Ground-state conditions on ⟨ZZ⟩ for the transverse-field Ising antiferromagnet on the maple-leaf lattice with the diameters of its hexagons, J = (1, 1, 1, 1), h = 2

Spins 1/2 with Pauli matrices X, Y, Z sit on the infinite maple-leaf lattice with the diameters of its hexagons. Its 2D cell has six sites (A1 to A6), and A4(1,1) is A4 shifted by (1,1) cells. Each cell's 18 bonds form four symmetry classes:
class 1, J₁ = 1: A1–A3, A1–A6, A2–A4, A2–A5, A3–A6, A4–A5 (making triangles)
class 2, J₂ = 1: A1–A2, A3–A4(1,1), A5–A6(0,−1) (making dimers)
class 3, J₃ = 1: A1–A4(1,1), A1–A5, A2–A3(−1,−1), A2–A6, A3–A5(0,1), A4–A6(0,−1) (making hexagons)
class 4, J₄ = 1: A1–A2(1,0), A3–A4(1,2), A5–A6(1,0) (diameters, making dimers)
H = Σ J ZᵢZⱼ − h Σ Xᵢ counts each bond once, with h = 2. Bound z₄, the mean of ⟨ZZ⟩ over the class-4 bonds, from both sides, for every periodic state that has the least energy per site, e.

Bounds and ranges are rounded outwards (lower ends down, upper ends up). Widths and percentages come from the printed numbers.

Let z₁, z₂, z₃, z₄ be the means of ⟨ZZ⟩ over each class and x that of ⟨X⟩ over the sites. Then e = z₁ + 0.5 z₂ + z₃ + 0.5 z₄ − 2x. A ground state is stationary, ⟨[H, O]⟩ = 0 for any local O. It is also stable, ⟨P†[H, P]⟩ ≥ 0, as no local operator P can lower its energy (Bratteli–Kishimoto–Robinson). Both conditions are linear in the state, so they survive averaging over symmetries.

Call A1 site 0 and its neighbours A3, A6, A2, A5, A4(1,1), A2(1,0) sites 1 to 6. Then
  [H, Z₀]/2i = 2Y₀
  [H, Y₀]/2i = −2Z₀ − X₀Z₁ − X₀Z₂ − X₀Z₃ − X₀Z₄ − X₀Z₅ − X₀Z₆
For P = aZ₀ + ibY₀, stability reads a²(2x) + 2ab(2) + b²(2x − 2z₁ − z₂ − 2z₃ − z₄) ≥ 0 for all real a and b. So x > 0 and, since |⟨ZZ⟩| ≤ 1, the determinant gives 2x² + 6x ≥ 2. That alone proves x ≥ 0.302.
Stationarity of Y₀Z₁, with equivalent strings merged, is
  −x + 2⟨Y₀Y₁⟩ − 2z₁ − ⟨X₀Z₁Z₂⟩ − ⟨X₀Z₁Z₃⟩ − ⟨X₀Z₁Z₄⟩ − ⟨X₀Z₁Z₅⟩ − ⟨X₀Z₁Z₆⟩ = 0.

Any state bounds e from above. These repeat a unit along the given cell vectors, perhaps with commuting or disjoint gates on top, so that interval arithmetic can evaluate them on the infinite lattice.
optimized unit | repeated by | e ≤
twelve unentangled spins | (1,2) (1,0) | −2.3008
twelve spins with 36 commuting gates exp(−iθSᶻSᶻ), one a bond, in local axes | (1,2) (1,0) | −2.3465
one 16-site and one 2-site cluster | (1,2) (1,−1) | −2.3460
one 16-site and one 2-site cluster joined by four 4-site gates | (1,2) (1,−1) | −2.3586

The matrix ⟨P†Q⟩ over any list of operators is positive semidefinite in every state. A ground state averaged over symmetries keeps its energy, so entries can be equated under translations and 6 point operations, and many vanish or coincide by spin symmetries and time reversal. Optimizing over the remaining entries, or moments, is a semidefinite program, whose dual certificate is verified in interval arithmetic. The list is centred on A1, with 1 included, and reach is the sum of an operator's sites' distances from the centre, in bonds. This positivity uses X, Y, Z to reach 2 (66); H's own bond strings to reach 2 (10); other Pauli strings on bonds to reach 2 (80). Stability uses X, Y, Z to reach 1 (21); bond strings to reach 1 (54). The equations come from those short products O of two listed operators whose commutator needs no new moment. Each row minimizes and maximizes z₄, and also e where no trial energy is assumed.
row | constraints | moments | equations | z₄ | width, of the possible 2 | e | seconds for z₄
1 | positivity, and e at most the unentangled state's | 1024 | 0 | −0.834 to −0.099 | 37% | ≥ −2.4265 | 2
2 | positivity, and e at most the best trial state's | 1024 | 0 | −0.773 to −0.230 | 27% | ≥ −2.4265 | 2
3 | positivity and stationarity, with no trial state | 1024 | 29 | −1.000 to 1.000 | 100% | −2.4246 to 3.3397 | 1
4 | row 3, and stability for P on one site | 1024 | 29 | −0.692 to 0.066 | 38% | −2.4245 to −2.0174 | 2
5 | row 3, and stability for sums of one-site operators | 1024 | 29 | −0.683 to −0.075 | 30% | −2.4245 to −2.1545 | 2
6 | row 5, with bond strings in those sums | 1364 | 95 | −0.635 to −0.203 | 22% | −2.4239 to −2.2478 | 4
7 | row 6 without stationarity | 1364 | 0 | −0.651 to −0.129 | 26% | −2.4265 to −2.2293 | 4
8 | row 6, and e at most the best trial state's | 1364 | 95 | −0.635 to −0.318 | 16% | ≥ −2.4239 | 5
9 | row 8 with longer lists | 3577 | 122 | −0.633 to −0.333 | 15% | ≥ −2.4168 | 47

Row 9 takes X, Y, Z to reach 3 (141); H's own bond strings to reach 5 (86) for positivity. The trial energy alone (row 2) leaves a window of 0.543, stability and stationarity alone (row 6) leave 0.432, and together (row 8) they leave 0.317. With no wavefunction at all, the conditions prove e ≤ −2.2478, which is weaker than even the unentangled state.

The rows' certificates aren't printed. Row 9 gives the best lower bound on e, and a trial state the best upper one. So −2.4168 ≤ e ≤ −2.3586, which is 0.0578 to 0.1160 below the unentangled state's −2.3008.
The result is −0.633 ≤ z₄ ≤ −0.333, from row 9. The unentangled state has −0.614, and the best trial state has −0.518. Row 8 also bounds other symmetry-averaged means:
mean | proved range
z₁ | −0.286 to −0.085
z₂ | −0.215 to 0.160
z₃ | −0.606 to −0.259
ZZ on A1–A4 (2 steps apart) | 0.000 to 0.449
ZZ on A1–A3(0,−1) (2 steps apart) | 0.187 to 0.612
ZZ on A1–A1(0,1) (3 steps apart) | −0.534 to 0.068

At other fields, row 6 needs no trial state to give:
h | z₄ | e | width of e's range, relative to its lower end
0.5 | −0.975 to 0.448 | −1.7119 to −0.7724 | 55%
1 | −0.899 to 0.001 | −1.8581 to −1.2935 | 30%
1.5 | −0.781 to −0.168 | −2.1032 to −1.7787 | 15%
2.5 | −0.469 to −0.190 | −2.8088 to −2.7194 | 3.2%
3 | −0.317 to −0.168 | −3.2428 to −3.1956 | 1.5%
4 | −0.170 to −0.130 | −4.1755 to −4.1596 | 0.38%